Free energy of the Blume–Emery–Griffiths model on the edge-decorated diamond lattice

The infinite edge-decorated diamond lattice has sites A to F in each cell (x,y,z). The bonds are A–B, A–F(0,0,−1), B–C, B–D, B–E(−1,0,0), C–F(0,−1,0), D–F, E–F and their translates, where a bare letter means cell 0. Each site has a spin σ = +1, 0 or −1. The Boltzmann weight has a factor (11/10)^(σᵢσⱼ) · (1/3)^(σᵢ²σⱼ²) for each bond. Z sums these weights on a box of N sites with free boundaries. Bound p = lim (ln Z)/N, which is −βf per site.

Bounds are rounded outwards (lower ones down, upper ones up), and the gaps between them come from the printed numbers.

Give the states +, 0, − independent probabilities (3/10, 2/5, 3/10) on A, C, D and E; (1/15, 13/15, 1/15) on B and F. By Gibbs–Bogoliubov, p is at least any state's entropy plus its mean log weight, here 0.8876 + (8/75) ln(1/3), so p ≥ 0.7704.

Order the sites by z, then y, then x, then letter, and write the weight as a product of one factor W per site, which depends on that site and on a few earlier ones, its shield. Summing over the last site turns its W into a number R(shield), and so on backwards, so each site multiplies Z by between min R and max R. Moving a positive factor from some sites in one W to their translates in another leaves p unchanged, and can make R more even. Each site is numbered 0, and its shield 1, 2, … is the first k of its list, but always includes those before the semicolon, with which it interacts.
A: F(0,0,−1); E(−1,0,0), F(0,−1,0), F(1,−1,0), F(0,1,−1), F(1,0,−1), F(−1,0,0)
B: A, E(−1,0,0); F(0,−1,0), F(1,−1,0), F(0,1,−1), F(1,0,−1), F(−1,0,0)
C: B, F(0,−1,0);
D: B; F(1,−1,0), F(0,1,−1), F(1,0,−1), F(−1,0,0), F(1,1,−1), F(2,−1,0)
E: D, F(1,−1,0), F(1,0,−1), F(0,1,−1), F(1,1,−1), F(2,−1,0), F(2,0,−1)
F: E, D; F(0,1,−1), F(−1,0,0), F(1,−1,0), F(0,2,−1), F(1,1,−1)
Shield states are listed up to reversing all spins.

With nothing moved, only the sites that interact with site 0 matter.
A: W = (11/10)^(σ₀σ₁) · (1/3)^(σ₀²σ₁²), so R(+) = 11/30 + 1 + 10/33 = 551/330, R(0) = 3.
B: W = (11/10)^(σ₀σ₁ + σ₀σ₂) · (1/3)^(σ₀²σ₁² + σ₀²σ₂²), so R(++) = 0.134 + 1 + 0.092 = 1.226, R(+0) = R(0+) = 0.367 + 1 + 0.303 = 1.670, R(+−) = 2×0.111 + 1 = 1.222, R(00) = 3 = 3.000.
C: W = (11/10)^(σ₀σ₁ + σ₀σ₂) · (1/3)^(σ₀²σ₁² + σ₀²σ₂²), so R(++) = 0.134 + 1 + 0.092 = 1.226, R(+0) = R(0+) = 0.367 + 1 + 0.303 = 1.670, R(+−) = 2×0.111 + 1 = 1.222, R(00) = 3 = 3.000.
D: W = (11/10)^(σ₀σ₁) · (1/3)^(σ₀²σ₁²), so R(+) = 11/30 + 1 + 10/33 = 551/330, R(0) = 3.
E: W = 1, and R = 3 always.
F: W = (11/10)^(σ₀σ₁ + σ₀σ₂) · (1/3)^(σ₀²σ₁² + σ₀²σ₂²), so R(++) = 0.134 + 1 + 0.092 = 1.226, R(+0) = R(0+) = 0.367 + 1 + 0.303 = 1.670, R(+−) = 2×0.111 + 1 = 1.222, R(00) = 3 = 3.000.
Hence, rounding outwards, 551/330 × 1.222 × 1.222 × 551/330 × 3 × 1.222 ≤ e^(6p) ≤ 3 × 3.000 × 3.000 × 3 × 3 × 3.000, and 0.454 ≤ p ≤ 1.099.

At k = 0, move factors from 1 of A to 0 of F; 1 of B to 0 of A; 2 of B to 0 of E; 1 of C to 0 of B; 2 of C to 0 of F; 1 of D to 0 of B; 2 of F to 0 of D and 1 of F to 0 of E.
A: W = (11/10)^(σ₀σ₁) · (1/3)^(σ₀²σ₁²) · (22/13)^(σ₁²) · (11/14)^(σ₀²), so R(+) = 0.488 + 1.692 + 0.403 = 2.583, R(0) = 2×0.7857 + 1 ≈ 2.571.
B: W = (11/10)^(σ₀σ₁ + σ₀σ₂) · (1/3)^(σ₀²σ₁² + σ₀²σ₂²) · (14/11)^(σ₁² + σ₂²) · (7/11)^(σ₀²) · (13/22)^(σ₀²), so R(++) = 0.082 + 1.620 + 0.056 = 1.758, R(+0) = R(0+) = 0.175 + 1.273 + 0.145 = 1.593, R(+−) = 2×0.0677 + 1.6198 ≈ 1.755, R(00) = 2×0.376 + 1 = 1.752.
C: W = (11/10)^(σ₀σ₁ + σ₀σ₂) · (1/3)^(σ₀²σ₁² + σ₀²σ₂²) · (11/7)^(σ₁² + σ₂²), so R(++) = 0.332 + 2.469 + 0.227 = 3.028, R(+0) = R(0+) = 0.5762 + 1.5714 + 0.4762 ≈ 2.624, R(+−) = 2×0.2744 + 2.4694 ≈ 3.018, R(00) = 3 = 3.000.
D: W = (11/10)^(σ₀σ₁) · (1/3)^(σ₀²σ₁²) · (22/13)^(σ₁²) · (11/14)^(σ₀²), so R(+) = 0.488 + 1.692 + 0.403 = 2.583, R(0) = 2×0.7857 + 1 ≈ 2.571.
E: W = (11/14)^(2σ₀²), and R = 2×121/196 + 1 = 219/98 always.
F: W = (11/10)^(σ₀σ₁ + σ₀σ₂) · (1/3)^(σ₀²σ₁² + σ₀²σ₂²) · (13/22)^(σ₀²) · (7/11)^(σ₀²) · (14/11)^(σ₁² + σ₂²), so R(++) = 0.082 + 1.620 + 0.056 = 1.758, R(+0) = R(0+) = 0.175 + 1.273 + 0.145 = 1.593, R(+−) = 2×0.0677 + 1.6198 ≈ 1.755, R(00) = 2×0.376 + 1 = 1.752.
Hence, rounding outwards, 2.571 × 1.593 × 2.623 × 2.571 × 219/98 × 1.593 ≤ e^(6p) ≤ 2.583 × 1.758 × 3.029 × 2.583 × 219/98 × 1.758, and 0.764 ≤ p ≤ 0.824.

Next, arbitrary moved factors are optimized for each side separately, the lower one by a local search. The upper bound is then the Markov entropy decomposition, which replaces the entropy per site by that of a site given its shield. Gaps are relative to Δ = p − 0.4476, the gain over uniformly random states, which is 0.350 at the midpoint of the best bounds.
k | shield states | p ≥ | p ≤ | gap/Δ | time
0 | 20 | 0.785 | 0.821 | 10% | 0.1 s
1 | 21 | 0.790 | 0.813 | 6.6% | 0.1 s
2 | 30 | 0.794 | 0.806 | 3.4% | 0.1 s
3 | 75 | 0.79714 | 0.79733 | 0.054% | 0.2 s
4 | 210 | 0.797198 | 0.797241 | 0.012% | 0.3 s
5 | 615 | 0.797201 | 0.797225 | 0.0069% | 0.7 s
6 | 1,830 | 0.7972053 | 0.7972119 | 0.0019% | 3 s
7 | 5,475 | 0.7972068 | 0.7972099 | 0.00089% | 41 s

The Bethe approximation, 0.7972076, is not excluded by the bounds. At k = 4, the upper bound is 1.099 with nothing moved, 0.8202 with one-site factors, 0.797467 with pairs and 0.797241 with triples, as with all factors.

The local distribution that attains the k = 7 upper bound has, uncertified, ⟨σᵢσⱼ⟩ = 0.006, ⟨σᵢ²σⱼ²⟩ = 0.068 and ⟨σᵢ²⟩ = 0.442, against 0, 0.080 and 0.444 in the product state. With an added weight w^(σᵢ²) for each site, the bounds on p are these.
w | product state ≥ | k = 4 ≥ | k = 4 ≤
4/5 | 0.675 | 0.702364 | 0.702401
7/8 | 0.712 | 0.739541 | 0.739581
10/11 | 0.728 | 0.755769 | 0.755810
1 | 0.770 | 0.797198 | 0.797241
11/10 | 0.813 | 0.839985 | 0.840030
8/7 | 0.831 | 0.857521 | 0.857566
5/4 | 0.873 | 0.899472 | 0.899518